Certified correlations of the spin-(1, ½, ½) Heisenberg chain with pendant triangles

Each cell n ∈ ℤ has spins aₙ, bₙ and cₙ of lengths 1, ½ and ½ (ħ = 1), and

H = Σₙ [aₙ·aₙ₊₁ + 1.5 (aₙ·bₙ + aₙ·cₙ + bₙ·cₙ)].

Bound the mean of O = cₙ·aₙ₊₂, averaged over n, in every ground state, and then other correlations.

Bounds are rounded outwards (lower ones down, upper ones up). Widths come from the printed bounds.

The spectrum of O runs from −1 to 0.5. A matrix-product state of bond dimension χ = 48 has energy at most U = −3.0737 per cell. A ground state of H is a trial state for H + tΣₙO, so if that operator's energy is at least L(t), then t⟨O⟩ ≥ L(t) − U.

For t = 1, that operator is the sum of the translates of

K = 0.52 a₁·a₂ + 0.48 a₂·a₃ + 0.42 a₁·b₁ + 1.08 a₂·b₂ + 0.78 a₁·c₁ + 0.72 a₂·c₂ + 0.5 b₁·c₁ + b₂·c₂ + c₁·a₃.

The lowest sectors of K begin at −3.9091 for total spin 0, −3.907 for 1 and −3.590 for 2. So ⟨O⟩ ≥ (−3.910 + 3.0737)/1 ≥ −0.837.

For t = −0.25, take

K = 0.52 a₁·a₂ + 0.48 a₂·a₃ + 0.16 a₁·b₁ + 1.34 a₂·b₂ + 0.16 a₁·c₁ + 1.34 a₂·c₂ − 0.32 b₁·c₁ + 1.82 b₂·c₂ − 0.25 c₁·a₃.

The lowest sectors of K begin at −3.039 for total spin 0, −3.082 for 1 and −3.078 for 2. So ⟨O⟩ ≤ (−3.082 + 3.0737)/(−0.25) ≤ 0.034.

Averaged over translations, any state's density matrix on the consecutive sites b₁, c₁, a₂, b₂, c₂, a₃, b₃, c₃, a₄ (written b₁…a₄) has equal marginals on its first and last six spins. Minimizing the energy over all such matrices, at round values of t picked with hindsight from the optimization below, gives:

t | L(t) | ⟨O⟩
−1 | −3.212 | ≤ 0.139
−0.5 | −3.053 | ≤ −0.041
−0.2 | −3.0756 | ≤ 0.010
0.2 | −3.2107 | ≥ −0.685
0.5 | −3.348 | ≥ −0.549
1 | −3.632 | ≥ −0.559

With t optimized for each side, and shown rounded, the interval closes as follows. Each row rests on separate certificates, which are not printed. Widths are fractions of the operator's spectral range.

best cluster tried of each length, by L(0) | L(0) | best t (lower, upper) | ⟨O⟩ | width | time
a₁…a₃ | −3.173 | 0.768, −0.339 | −0.825 to −0.015 | 54% | 0.1 s
c₁…a₄ | −3.148 | 0.7408, −0.38 | −0.570 to −0.061 | 34% | 0.3 s
b₁…a₄ | −3.136 | 0.646, −0.374 | −0.542 to −0.090 | 30% | 0.8 s

Without any U, b₁…a₄ allows −1 to 0.5; with U = −2.12499 (χ = 1), −0.978 to 0.5; with U = −2.84 (χ = 2), −0.754 to 0.369; with U = −3.014 (χ = 4), −0.617 to 0.061.

The same method bounds other means. The last two columns, from the density matrix that gives L(0) and from the trial state, are uncertified.

operator | spectral range | proved on b₁…a₄ | width | at L(0) | trial state
aₙ·aₙ₊₁ | 3 | −1.158 to −0.651 | 17% | −0.940 | −0.835
aₙ·bₙ | 1.5 | −0.963 to −0.669 | 20% | −0.857 | −0.871
bₙ·cₙ | 1 | 0.128 to 0.25 | 12% | 0.250 | 0.250
cₙ·aₙ₊₁ | 1.5 | 0.250 to 0.478 | 15% | 0.394 | 0.358
cₙ·bₙ₊₁ | 1 | −0.414 to −0.044 | 37% | −0.235 | −0.207
cₙ·aₙ₊₂ | 1.5 | −0.542 to −0.090 | 30% | −0.338 | −0.217
cₙ·bₙ₊₂ | 1 | 0.007 to 0.230 | 22% | 0.175 | 0.109
aₙ·aₙ₊₂ | 3 | 0.292 to 0.898 | 20% | 0.700 | 0.416
cₙ·aₙ₊₃ | 1.5 | −0.045 to 0.5 | 36% | 0.481 | 0.137

These averages over n have consequences. The spins aₙ and bₙ are entangled for at least some n, as −0.669 < −0.5, the limit for separable states. The term 1.5 bₙ·cₙ has a positive mean energy, at least 0.192. The sign of ⟨cₙ·aₙ₊₃⟩ stays open.